Order of two Bloch levels at X in an orthorhombic lattice with space group Pcc2

A particle in the infinite continuum has H = −∇² + V, with

V = −0.1 C₁ − 0.1 C₂ − 0.1 C₃ + 0.05 C₄
C₁ = cos y
C₂ = cos x
C₃ = sin x sin y sin z
C₄ = sin 2z

The coordinates are the phases bᵢ·r of the cell's reciprocal basis, so ∇² = ∂x² + 0.75∂y² + 1.25∂z², with energies in units of ħ²b₁²/2m. Reciprocal vectors G = (h, j, l) have integer entries, and |G|² = h² + 0.75j² + 1.25l².

At Bloch vector k = (1/2, 0, 0), sector A is odd under (x, y, z) → (−x, −y, z) and (−x, y, z + π). Sector B is even under (−x, y, z + π) and (−x, −y, z). Bound their lowest levels, E_A and E_B, and Δ = E_B − E_A.

Bounds and percentage ranges are rounded outwards (lower limits down, upper ones up). Percentages, and bounds on Δ for this V, come from the printed numbers.

Term by term V ≥ −(0.1×1 + 0.1×1 + 0.1×1 + 0.05×1) = −0.35, and subdividing the cell proves V ≥ v = −0.251.

Sector A has symmetrized waves of kinetic energy 0.25, 1, 2.25, …, of which eleven are needed.

function | kinetic energy t | mean square
f₁ = sin(x/2) | 0.25 | 1/2
f₂ = sin(x/2) cos y | 1 | 1/4
f₃ = sin(3x/2) | 2.25 | 1/2
f₄ = cos(x/2) sin y sin z | 2.25 | 1/8
f₅ = sin(3x/2) cos y | 3 | 1/4
f₆ = sin(x/2) cos 2y | 3.25 | 1/4
f₇ = cos(3x/2) sin y sin z | 4.25 | 1/8
f₈ = cos(x/2) sin 2y sin z | 4.5 | 1/8
f₉ = sin(x/2) sin 2z | 5.25 | 1/4
f₁₀ = sin(x/2) cos y sin 2z | 6 | 1/8
f₁₁ = cos(3x/2) sin 2y sin z | 6.5 | 1/8

C₁f₁ = f₂
C₂f₁ = −(1/2) f₁ + (1/2) f₃
C₃f₁ = (1/2) f₄ − (1/2) f₇
C₄f₁ = f₉
Vf₁ = 0.05 f₁ − 0.1 f₂ − 0.05 f₃ − 0.05 f₄ + 0.05 f₇ + 0.05 f₉
C₁f₂ = (1/2) f₁ + (1/2) f₆
C₂f₂ = −(1/2) f₂ + (1/2) f₅
C₃f₂ = (1/4) f₈ − (1/4) f₁₁
C₄f₂ = f₁₀
Vf₂ = −0.05 f₁ + 0.05 f₂ − 0.05 f₅ − 0.05 f₆ − 0.025 f₈ + 0.05 f₁₀ + 0.025 f₁₁

So f₁ has energy θ = 0.25 + 0.05 = 0.3, and squared couplings (after normalization) w₂ = 0.1²/2 = 0.005, w₃ = 0.05² = 0.0025, w₄ = 0.05²/4 = 0.000625, w₇ = 0.05²/4 = 0.000625 and w₉ = 0.05²/2 = 0.00125. Orthogonal to f₁ and f₂, H ≥ t + v ≥ 2.25 − 0.251 = 1.999. So E = 0.2911 is a lower bound if the Schur complement of H − E on f₁ and f₂ is nonnegative. Each other function lowers that by at most the product of its couplings over t + v − E, which leaves 1/2 × [[a, b], [b, c]], with
a = 0.0089 − 0.003125/1.7079 − 0.000625/3.7079 − 0.00125/4.7079 ≥ 0.00663
c = 0.37945 − 0.00125/2.4579 − 0.00125/2.7079 − (1/6400)/3.9579 − 0.000625/5.4579 − (1/6400)/5.9579 ≥ 0.37829
b = −0.05
As a > 0 and ac ≥ b², E_A ≥ 0.2911. From above, f₁ + u f₂ has energy (0.3 − 0.1 u + 0.525 u²)/(1 + 0.5 u²), and u = 0.13 gives E_A ≤ 0.2934.

Sector B starts at t = 0.25, 1, 2.25, …, of which eleven are needed.

function | t | mean square
g₁ = cos(x/2) | 0.25 | 1/2
g₂ = cos(x/2) cos y | 1 | 1/4
g₃ = cos(3x/2) | 2.25 | 1/2
g₄ = sin(x/2) sin y sin z | 2.25 | 1/8
g₅ = cos(3x/2) cos y | 3 | 1/4
g₆ = cos(x/2) cos 2y | 3.25 | 1/4
g₇ = sin(3x/2) sin y sin z | 4.25 | 1/8
g₈ = sin(x/2) sin 2y sin z | 4.5 | 1/8
g₉ = cos(x/2) sin 2z | 5.25 | 1/4
g₁₀ = cos(x/2) cos y sin 2z | 6 | 1/8
g₁₁ = sin(3x/2) sin 2y sin z | 6.5 | 1/8

C₁g₁ = g₂
C₂g₁ = (1/2) g₁ + (1/2) g₃
C₃g₁ = (1/2) g₄ + (1/2) g₇
C₄g₁ = g₉
Vg₁ = −0.05 g₁ − 0.1 g₂ − 0.05 g₃ − 0.05 g₄ − 0.05 g₇ + 0.05 g₉
C₁g₂ = (1/2) g₁ + (1/2) g₆
C₂g₂ = (1/2) g₂ + (1/2) g₅
C₃g₂ = (1/4) g₈ + (1/4) g₁₁
C₄g₂ = g₁₀
Vg₂ = −0.05 g₁ − 0.05 g₂ − 0.05 g₅ − 0.05 g₆ − 0.025 g₈ + 0.05 g₁₀ − 0.025 g₁₁

Here θ = 0.25 − 0.05 = 0.2, and w₂ = 0.1²/2 = 0.005, w₃ = 0.05² = 0.0025, w₄ = 0.05²/4 = 0.000625, w₇ = 0.05²/4 = 0.000625 and w₉ = 0.05²/2 = 0.00125. Keeping g₁ and g₂, with E = 0.1912 below 2.25 − 0.251:
a = 0.0088 − 0.003125/1.8078 − 0.000625/3.8078 − 0.00125/4.8078 ≥ 0.00664
c = 0.3794 − 0.00125/2.5578 − 0.00125/2.8078 − (1/6400)/4.0578 − 0.000625/5.5578 − (1/6400)/6.0578 ≥ 0.37828
b = −0.05
As a > 0 and ac ≥ b², E_B ≥ 0.1912. From above, g₁ + u g₂ has energy (0.2 − 0.1 u + 0.475 u²)/(1 + 0.5 u²), and u = 0.13 gives E_B ≤ 0.1934.

So far −0.1022 ≤ Δ ≤ −0.0977, which already puts B lower. Now let P project on a sector's n functions of least kinetic energy, listed above or not. Ritz's upper bound ignores the rest. Schur's lower bound keeps the couplings to them, but lowers V to −0.251 among them. Aronszajn's lowers W = V + 0.251 ≥ 0 to WP(PWP)⁻¹PW, and also bounds the second level, which Temple's inequality needs.

sector | n | Ritz (upper) | Schur | Aronszajn | Temple | (upper − best lower)/splitting | time
A | 1 | 0.300 | 0.286 | 0.287 | 0.278 | 13% | 5 ms
A | 5 | 0.29179 | 0.29133 | 0.29133 | 0.28927 | 0.46% | 5 ms
A | 11 | 0.29162 | 0.29134 | 0.29134 | 0.28996 | 0.28% | 6 ms
A | 25 | 0.29136245 | 0.29136229 | 0.29136229 | 0.29136068 | 0.00016% | 7 ms
B | 1 | 0.200 | 0.188 | 0.189 | 0.182 | 11% | 5 ms
B | 5 | 0.19191 | 0.19145 | 0.19145 | 0.18932 | 0.46% | 5 ms
B | 11 | 0.19173 | 0.19146 | 0.19146 | 0.19007 | 0.27% | 5 ms
B | 25 | 0.19147517 | 0.19147501 | 0.19147501 | 0.19147353 | 0.00016% | 7 ms

Hence −0.09988744 ≤ Δ ≤ −0.09988712, and B is lower. Among all the levels at this k (uncertified), E_A is band 2 and E_B is band 1.

First-order perturbation theory gives Δ = −0.1. Second order gives 0.3 − 0.005/0.75 − 0.003125/2 − 0.000625/4 − 0.00125/5 ≈ 0.29136458 for A, which is provably too high, by 0.0021% to 0.0023% of |Δ|. For B it gives 0.2 − 0.005/0.75 − 0.003125/2 − 0.000625/4 − 0.00125/5 ≈ 0.19136458, which is provably too low, by about 0.11% of |Δ|.

By Hellmann–Feynman, ⟨C⟩ is a level's slope in that term's amplitude. The means in the converged states are uncertified, and the last column is proved.

term | mean in f₁ | in state A | in g₁ | in state B | Δ without the term
C₁ | 0 | 0.13 | 0 | 0.13 | [−0.0999, −0.0998]
C₂ | −1/2 | −0.47 | 1/2 | 0.52 | [−0.000001, 0.000001]
C₃ | 0 | 0.01 | 0 | 0.01 | [−0.1000, −0.0999]
C₄ | 0 | −0.01 | 0 | −0.01 | [−0.0999, −0.0998]